Two-sided bounds on the ionization energies of B₂H₄

B₂H₄ has the twofold axis z along its middle bond, and its two ends twisted by τ from the planar (yz) form. It has B–H = 1.21 Å, B–B = 1.64 Å, ∠HBB = 122° and τ = 90°. Ĥ is the Coulomb Hamiltonian of 10 electrons (4 more are frozen) in 8 orbitals: 2a² 2b₁² 1b₂² 1b₃² 3a² of Hartree–Fock (RHF) in cc-pVDZ, and the span of their 3 most occupied MP2 natural virtuals. Its rounded integrals define a finite-basis problem, not the continuum one. Energies are in eV, with totals counted from E(RHF) = −51.636 Eh. The Fock levels are 2a −20.17 (68% on B), 2b₁ −17.06 (52% on H), 1b₂ −13.30, 1b₃ −13.30, 3a −11.88 (78% on B), 2b₂ 9.81, 2b₃ 9.81 and 3b₁ 16.56 (97% on B). Percentages are uncertified weights of orbitals on sets of like atoms and, below, of vectors in excitations i → a of the RHF determinant (only the largest are listed).

ψ is the lowest of 312 ¹A states (in D₂). Bound the vertical ionization energies I₁ ≤ I₂ ≤ …, counted within each symmetry, to ²A, ²B₃ and ²B₁ states of B₂H₄⁺ in the same orbitals, with trial spaces of up to n + 1 holes and n particles (1h, 2h1p, …) and sharp floors under higher levels. Bounds are rounded outwards. Widths are taken from the printed bounds; other table entries, intermediate steps and diagnostics use unrounded values.

As exceptions, the intervals for I + ε and comparisons between bounds come from the printed numbers. In the tables, the Ritz value θ₁ is an upper bound, and so is rounded up.

A converged Temple bound fixes ψ's energy at −0.7474. Counted from there, Ritz values θ_j are upper bounds on I_j. Let W be the Gram matrix of their residuals, with W₁₁ = σ₁². Let β_m be level m + 1, rounded down after an untimed diagonalization and proved by a Cholesky factorization, so that I_(m+1) ≥ β_m. If θ_m < β_m, the eigenvalues of the m×m matrix θ_j δ_jk − W_jk/√((β_m − θ_j)(β_m − θ_k)) are lower bounds on I₁ to I_m (Lehmann; Temple for m = 1).

²A has 588 states, beginning with 94% 3a hole, 81% 2a hole, 37% 1b₃ 3a → 2b₃ and 41% 1b₂ 3a → 2b₂, and β₁ = 18.55, β₂ = 24.74 and β₃ = 24.85. The bare 3a hole has θ = 11.884 + 0.747, and 50% of its variance is from 2h1p terms; its largest part is 9.5% 2b₁ 3a → 3b₁. At 2h1p, θ₁ = 11.764, θ₂ = 19.229, W₁₁ = 19.36, W₂₂ = 23.02 and |W₁₂| = 3.570. Temple gives I₁ ≥ 11.764 − 19.36/(18.55 − 11.764) ≈ 8.91. For m = 2 the diagonal is 11.764 − 19.36/12.976 = 10.27 and 19.229 − 23.02/5.511 = 15.05, and the coupling 3.570/√(12.976×5.511) = 0.422, so I₁ ≥ 10.23 and I₂ ≥ 15.08.
space | size | ms | θ₁ | σ₁ | I₁ ≥ (m = 1) | I₁ ≥ (m = 2) | I₁ ≥ (m = 3) | I₂ without β₁
1h | 2 | 2 | 12.64 | 6.05 | 6.43 | 9.22 | – | [10.62, 20.92]
2h1p | 20 | 3 | 11.77 | 4.40 | 8.91 | 10.23 | – | [15.08, 19.23]
3h2p | 119 | 4 | 11.29 | 1.17 | 11.09 | 11.18 | – | [18.11, 18.62]
4h3p | 320 | 12 | 11.268 | 0.542 | 11.227 | 11.245 | 11.245 | [18.493, 18.559]
5h4p | 509 | 34 | 11.2637 | 0.0746 | 11.2629 | 11.2632 | 11.2632 | [18.5509, 18.5529]
At 2h1p, m = 2 is 1.9 times as tight as Temple.

²B₃ has 588 states, beginning with 95% 1b₃ hole, 86% 3a² → 2b₃, 38% 1b₃² → 2b₃ and 59% 1b₂ 1b₃ → 2b₂, and β₁ = 23.76, β₂ = 23.92 and β₃ = 26.98. The bare 1b₃ hole has θ = 13.302 + 0.747, and 39% of its variance is from 2h1p terms; its largest part is 14% 1b₂ 3a → 3b₁. At 2h1p, Temple gives I₁ ≥ 13.304 − 4.812²/(23.76 − 13.304) ≈ 11.08.
space | size | ms | θ₁ | σ₁ | I₁ ≥ (m = 1) | I₁ ≥ (m = 2) | I₁ ≥ (m = 3)
1h | 1 | 2 | 14.05 | 6.25 | 10.02 | – | –
2h1p | 20 | 3 | 13.31 | 4.81 | 11.08 | – | 11.24
3h2p | 117 | 4 | 12.719 | 1.19 | 12.590 | – | 12.618
4h3p | 320 | 12 | 12.700 | 0.594 | 12.667 | 12.667 | 12.674
5h4p | 506 | 32 | 12.6945 | 0.0703 | 12.6940 | 12.6940 | 12.6941
At 3h2p, m = 3 is 1.3 times as tight as Temple.

²B₁ has 588 states, beginning with 92% 2b₁ hole, 41% 1b₃ 3a → 2b₂, 41% 1b₂ 3a → 2b₃ and 45% 1b₃ 3a → 2b₂, and β₁ = 24.45, β₂ = 24.77 and β₃ = 26.04. The bare 2b₁ hole has θ = 17.058 + 0.747, and 39% of its variance is from 2h1p terms; its largest part is 14% 2a 3a → 3b₁. At 2h1p, Temple gives I₁ ≥ 16.813 − 5.020²/(24.45 − 16.813) ≈ 13.51.
space | size | ms | θ₁ | σ₁ | I₁ ≥ (m = 1) | I₁ ≥ (m = 2) | I₁ ≥ (m = 3)
1h | 1 | 2 | 17.81 | 6.55 | 11.34 | – | –
2h1p | 20 | 4 | 16.82 | 5.02 | 13.51 | – | −28.78
3h2p | 117 | 6 | 16.17 | 1.47 | 15.90 | −229 | 15.75
4h3p | 320 | 11 | 16.129 | 0.696 | 16.070 | 16.072 | 16.079
5h4p | 506 | 44 | 16.1219 | 0.108 | 16.1204 | 16.1204 | 16.1206
6h5p | 578 | 45 | 16.1218 | 0.0416 | 16.1214 | 16.1215 | 16.1215
At 3h2p, m = 2 is 910 times looser than Temple.

The best bounds, including those from β, compare with Koopmans' theorem (ε is the Fock level, as rounded) as follows, for the distinct tabulated levels enclosed to within 2 eV:
state | largest part | I | width/I | Koopmans' −ε | I + ε
1 ²A | 94% 3a hole | [11.2632, 11.2637] | 0.0044% | 11.88 | [−0.6168, −0.6163]
1 ²B₃ | 95% 1b₃ hole | [12.6941, 12.6945] | 0.0032% | 13.30 | [−0.6059, −0.6055]
1 ²B₁ | 92% 2b₁ hole | [16.1215, 16.1218] | 0.0019% | 17.06 | [−0.9385, −0.9382]
2 ²A | 81% 2a hole | [18.5509, 18.5529] | 0.011% | 20.17 | [−1.6191, −1.6171]